20 spin-polarized electrons on Haldane's sphere at 2l = 25 with gate-screened repulsion in the n = 1 level

N = 20 spin-polarized electrons share the 26 orbitals of one Landau level on a sphere, a finite shell with l = 25/2. That is the value 2l = (5/4) N of the conjugate Laughlin ν = 4/5 state. With n_m the number of pairs of angular momentum 2l − m (m odd), and Haldane's pseudopotentials V_m as coefficients,
H = 0.3662 n₁ + 0.2675 n₃ + 0.1795 n₅ + 0.1409 n₇ + 0.1184 n₉ + 0.1037 n₁₁ + 0.0934 n₁₃ + 0.0861 n₁₅ + 0.0809 n₁₇ + 0.0771 n₁₉ + 0.0746 n₂₁ + 0.073 n₂₃ + 0.0724 n₂₅.
These are the rounded values for 1/r − 1/√(r² + 100) (in units of e²/εℓ) in the n = 1 Landau level, with r the chord in magnetic lengths ℓ and radius √(23/2). There is no neutralizing background. Bound the ground-state energy E.

Bounds are rounded outwards (lower ones down, upper ones up), and the certificate's constant down. Gaps come from the printed numbers.

The 13 numbers n_m ≥ 0 sum to 190. Spread evenly over the pair states they give 33.380, the mean energy of all 230,230 states. The occupations 01111111111000011111111110 of the L_z orbitals give E ≤ 32.875. An unrestricted determinant (0.2 s) gives E ≤ 32.770. The best vector in 5,444 occupation states (2 s) gives E ≤ 32.689. Gaps to the best upper bound are given as shares of the 0.691 gained below that mean.

Minimizing ⟨H⟩ over mean n_m, under conditions that every state obeys, bounds E from below. The rank-k density multipole has the square G_k = 20 + 2 Σ R_k(m) n_m ≥ 0, where the 6j symbol in R_k(m) = 26(−1)^m{25/2 25/2 25−m; 25/2 25/2 k} makes it a polynomial in x = (25 − m)(26 − m)/337.5 − 1: R₁ = x, R₂ = (675 x² + 2 x − 225)/448. The six holes form h_m = n_m − (7/13) w_m ≥ 0 pairs in a channel of w_m states, so n₁ ≥ 343/13, n₃ ≥ 315/13, n₅ ≥ 287/13 and so on.
With G₁ alone, the minimum 25.411 has n₇ = 907/7 and n₉ = 423/7, where R₁ ≈ 0.013, −0.194 and G₁ = 0. Dually, with rounded multipliers, every V_m ≥ 0.1394 + 0.1085 R₁, and Σ R_k n_m ≥ −10, so E ≥ 190·0.1394 − 10·0.1085 ≥ 25.401.
With G₁ and G₂ alone, the minimum 29.652 has n₁ = 2.875, n₅ ≈ 140.54 and n₂₅ ≈ 46.59, where R₂ ≈ 0.413, −0.411, 1.000 and G₁ = G₂ = 0. Dually, again with rounded multipliers, every V_m ≥ 0.1716 + 0.1978 R₁ + 0.0986 R₂, so E ≥ 190·0.1716 − 10·0.2964 ≥ 29.640.
With G₁, …, G₃ alone, the minimum 31.946 has n₁ ≈ 26.92, n₅ ≈ 86.28, n₁₅ ≈ 74.43 and n₁₇ ≈ 2.37, where R₃ ≈ 0.025, −0.340, 0.252, −0.031 and G₁ = G₂ = G₃ = 0.
With G₁, …, G₄ alone, the minimum 32.058 has n₁ ≈ 30.45, n₅ ≈ 60.10, n₇ ≈ 29.81, n₁₅ ≈ 64.02 and n₂₅ ≈ 5.62, where R₄ ≈ −0.277, 0.152, 0.379, −0.431, 1.000 and G₁ = G₂ = G₃ = G₄ = 0.
Each row gives the bound, and the multipole that its minimum violates most, both from unrounded n_m.
conditions | E ≥ | gap | worst multipole | time
G_k, k ≤ 1 | 25.411 | 1053% | G₂ = −164 | <1 ms
G_k, k ≤ 2 | 29.652 | 440% | G₃ = −169 | <1 ms
G_k, k ≤ 3 | 31.946 | 108% | G₇ = −84 | 1 ms
G_k, k ≤ 4 | 32.058 | 91% | G₇ = −85 | 2 ms
G_k, k ≤ 5 | 32.058 | 91% | G₇ = −85 | 2 ms
G_k, k ≤ 6 | 32.058 | 91% | G₇ = −88 | 2 ms
G_k, k ≤ 8 | 32.411 | 40% | G₉ = −45 | 3 ms
G_k, k ≤ 10 | 32.487 | 29% | G₁₃ = −27 | 4 ms
G_k, k ≤ 12 | 32.487 | 29% | G₁₃ = −26 | 5 ms
G_k, k ≤ 16 | 32.506 | 26% | G₁₈ = −6.1 | 8 ms
G_k, k ≤ 20 | 32.511 | 26% | all ≥ 0 | 10 ms
all G_k, holes | 32.637 | 7.5% | all ≥ 0 | 20 ms
Onsager's choice, subtracting the potential's own multipole expansion, gives 31.654 (gap 150%).

A rounded certificate for the full linear program subtracts
0.06936 G₁ + 0.0235 G₂ + 0.00117 G₁₁ + 0.00217 G₁₆ + 0.00157 G₁₇ + 0.07376 h₁ + 0.03968 h₃ + 0.00433 h₁₁ + 0.00687 h₁₃ + 0.00451 h₁₅ + 0.00577 h₁₇ + 0.00286 h₁₉
from H, leaving the constant 1.236136 and pair energies ≥ 0.165260. So E ≥ 190·0.165260 + 1.236136 ≥ 32.635. The best trial state's excess of 0.054 over that sits, by unrounded values, in G₂ (23%), G₁₁ (14%), G₁₆ (13%), G₁₇ (10%), h₁₁ (9%) and h₁₃ (8%), with the other 23% in smaller terms. The unrounded certificate, which isn't printed, proves the stronger 32.637.

For cubic O, O†O + OO† has no three-body part, so it constrains the n_m too. Its positivity for O = a†a†a† (T1: 33 blocks up to 4×4, 60 ms) leaves the bound as it is. Adding O = a†a†a (T2: 37 blocks up to 13×13, 0.2 s) gives 32.674 (gap 2.2%). In all, 32.674 ≤ E ≤ 32.689, with the lower bound from the run with T2, whose own certificate isn't printed.

The mean n_m for m ≤ 19 at each optimum, and the structure factor from all the unrounded n_m (uncertified):
m | x | spread evenly | linear program | + T1, T2 | best trial
1 | 0.78 | 28.65 | 26.38 | 26.38 | 26.38
3 | 0.50 | 26.31 | 24.23 | 24.23 | 24.31
5 | 0.24 | 23.97 | 22.27 | 25.25 | 25.89
7 | 0.01 | 21.63 | 30.78 | 24.96 | 23.80
9 | −0.19 | 19.29 | 18.65 | 20.22 | 20.04
11 | −0.38 | 16.95 | 15.62 | 16.61 | 16.74
13 | −0.54 | 14.62 | 13.46 | 13.71 | 14.05
15 | −0.67 | 12.28 | 11.31 | 11.31 | 11.76
17 | −0.79 | 9.94 | 9.15 | 9.52 | 9.66
19 | −0.88 | 7.60 | 7.00 | 7.69 | 7.67
G_k/20 for k = 1, …, 12, linear program: 0, 0, 0.01, 1.00, 0.10, 0.16, 0.03, 0.75, 0.31, 0.20, 0, 0.44.
+ T1, T2: 0.00, 0.02, 0.11, 0.72, 0.26, 0.20, 0.23, 0.34, 0.34, 0.31, 0.29, 0.32.
Best trial: 0.00, 0.03, 0.15, 0.61, 0.32, 0.24, 0.21, 0.30, 0.33, 0.34, 0.33, 0.30.

Adding ⟨H⟩ ≤ 32.69 and extremizing each quantity proves that every ground state has 26.38 ≤ ⟨n₁⟩ ≤ 26.61, 24.23 ≤ ⟨n₃⟩ ≤ 24.66, 8.58 ≤ ⟨G₄⟩ ≤ 16.14 and G₁ ≤ 0.222. As L(L + 1) = 168.75 G₁, its angular momentum is L ≤ 5, out of a possible 60.